The curvature of the energy in N for hard-core bosons on an open chain of five sites

The bonds ⟨ij⟩ are 1–2, 2–3, 3–4, 4–5. N bosons, at most one to a site, have H = Σ [V nᵢnⱼ − t(bᵢ†bⱼ + bⱼ†bᵢ)]. With E(N) the lowest eigenvalue, is G = E(N + 1) + E(N − 1) − 2E(N) positive?
  (a) N = 2; t = 1; V = 1
  (b) N = 2; t = 1; V = 8

Bounds are rounded outwards (lower ones down, upper ones up). Percentages come from the rounded numbers as printed.

(a) Take N = 1. No off-diagonal element is positive, so by Perron–Frobenius some ground state is nonnegative and has every symmetry. Up to the site permutation (1 5)(2 4), the amplitudes (with their weights) are ψ₁ on 10000 (2), ψ₂ on 01000 (2), ψ₃ on 00100 (1). The weight w counts the configurations that share an amplitude. H is symmetric for the squared norm Σ wψ², and ⟨H⟩ = Σ wψ(Hψ)/Σ wψ². On the amplitudes, H acts as
  (Hψ)₁ = −ψ₂
  (Hψ)₂ = −ψ₁ − ψ₃
  (Hψ)₃ = −2ψ₂
For any positive ψ, the lowest level is a weighted average of the entry-by-entry ratios Hψ/ψ, as the overlap of ψ with that nonnegative ground state shows. So the least ratio is a lower bound (Barta), while ⟨H⟩ is an upper bound. ψ = (15, 26, 30) gives Hψ = (−26, −45, −52), with ratios of about −1.73, −1.73, −1.73. The least gives E(1) ≥ −26/15 ≥ −1.7334, and ⟨H⟩ = (−780 − 2340 − 1560)/(450 + 1352 + 900) = −2340/1351 ≤ −1.7320.

Take N = 2. The amplitudes (with their weights) are ψ₁ on 11000 (2), ψ₂ on 10100 (2), ψ₃ on 10010 (2), ψ₄ on 10001 (1), ψ₅ on 01100 (2), ψ₆ on 01010 (1). Now
  (Hψ)₁ = ψ₁ − ψ₂
  (Hψ)₂ = −ψ₁ − ψ₃ − ψ₅
  (Hψ)₃ = −ψ₂ − ψ₄ − ψ₆
  (Hψ)₄ = −2ψ₃
  (Hψ)₅ = −ψ₂ + ψ₅ − ψ₆
  (Hψ)₆ = −2ψ₃ − 2ψ₅
ψ = (6, 21, 31, 24, 16, 36) gives Hψ = (−15, −53, −81, −62, −41, −94), with ratios of about −2.5, −2.52, −2.61, −2.58, −2.56, −2.61. The least gives E(2) ≥ −81/31 ≥ −2.6130, and ⟨H⟩ = (−180 − 2226 − 5022 − 1488 − 1312 − 3384)/(72 + 882 + 1922 + 576 + 512 + 1296) = −3403/1315 ≤ −2.5878.

Take N = 3. The amplitudes (with their weights) are ψ₁ on 11100 (2), ψ₂ on 11010 (2), ψ₃ on 11001 (2), ψ₄ on 10110 (2), ψ₅ on 10101 (1), ψ₆ on 01110 (1). Now
  (Hψ)₁ = 2ψ₁ − ψ₂
  (Hψ)₂ = −ψ₁ + ψ₂ − ψ₃ − ψ₄
  (Hψ)₃ = −ψ₂ + ψ₃ − ψ₅
  (Hψ)₄ = −ψ₂ + ψ₄ − ψ₅ − ψ₆
  (Hψ)₅ = −2ψ₃ − 2ψ₄
  (Hψ)₆ = −2ψ₄ + 2ψ₆
ψ = (1, 4, 5, 6, 11, 3) gives Hψ = (−2, −8, −10, −12, −22, −6), and the ratios are all equal, so E(3) = −2.

Hence G ≥ −2 − 1.7334 − 2·(−2.5878) = 1.4422 and G ≤ −2 − 1.732 − 2·(−2.613) = 1.494, a range of 3.6% of the uncertified numerical value 1.445. So G > 0, and at any chemical potential μ strictly between −0.8544 and 0.5878, E − μN is lower at N = 2 than at 1 or 3.

(b) Take N = 1. Up to the site permutation (1 5)(2 4), the amplitudes (with their weights) are ψ₁ on 10000 (2), ψ₂ on 01000 (2), ψ₃ on 00100 (1). Now
  (Hψ)₁ = −ψ₂
  (Hψ)₂ = −ψ₁ − ψ₃
  (Hψ)₃ = −2ψ₂
ψ = (15, 26, 30) gives Hψ = (−26, −45, −52), with ratios of about −1.73, −1.73, −1.73. The least gives E(1) ≥ −26/15 ≥ −1.7334, and ⟨H⟩ = (−780 − 2340 − 1560)/(450 + 1352 + 900) = −2340/1351 ≤ −1.7320.

Take N = 2. The amplitudes (with their weights) are ψ₁ on 11000 (2), ψ₂ on 10100 (2), ψ₃ on 10010 (2), ψ₄ on 10001 (1), ψ₅ on 01100 (2), ψ₆ on 01010 (1). Now
  (Hψ)₁ = 8ψ₁ − ψ₂
  (Hψ)₂ = −ψ₁ − ψ₃ − ψ₅
  (Hψ)₃ = −ψ₂ − ψ₄ − ψ₆
  (Hψ)₄ = −2ψ₃
  (Hψ)₅ = −ψ₂ + 8ψ₅ − ψ₆
  (Hψ)₆ = −2ψ₃ − 2ψ₅
ψ = (3, 21, 40, 34, 6, 39) gives Hψ = (3, −49, −94, −80, −12, −92), with ratios of about 1, −2.33, −2.35, −2.35, −2, −2.36. The least gives E(2) ≥ −92/39 ≥ −2.3590, and ⟨H⟩ = (18 − 2058 − 7520 − 2720 − 144 − 3588)/(18 + 882 + 3200 + 1156 + 72 + 1521) ≤ −2.3378.

Take N = 3. The amplitudes (with their weights) are ψ₁ on 11100 (2), ψ₂ on 11010 (2), ψ₃ on 11001 (2), ψ₄ on 10110 (2), ψ₅ on 10101 (1), ψ₆ on 01110 (1). Now
  (Hψ)₁ = 16ψ₁ − ψ₂
  (Hψ)₂ = −ψ₁ + 8ψ₂ − ψ₃ − ψ₄
  (Hψ)₃ = −ψ₂ + 8ψ₃ − ψ₅
  (Hψ)₄ = −ψ₂ + 8ψ₄ − ψ₅ − ψ₆
  (Hψ)₅ = −2ψ₃ − 2ψ₄
  (Hψ)₆ = −2ψ₄ + 16ψ₆
ψ = (1, 2, 5, 5, 39, 1) gives Hψ = (14, 5, −1, −2, −20, 6), with ratios of about 14, 2.5, −0.2, −0.4, −0.51, 6. The least gives E(3) ≥ −20/39 ≥ −0.5129, and ⟨H⟩ = (28 + 20 − 10 − 20 − 780 + 6)/(2 + 8 + 50 + 50 + 1521 + 1) = −63/136 ≤ −0.4632.

Hence G ≥ −0.5129 − 1.7334 − 2·(−2.3378) = 2.4293 and G ≤ −0.4632 − 1.732 − 2·(−2.359) = 2.5228, a range of 3.8% of the numerical value 2.462. So G > 0, and at any chemical potential μ strictly between −0.6044 and 1.8249, E − μN is lower at N = 2 than at 1 or 3.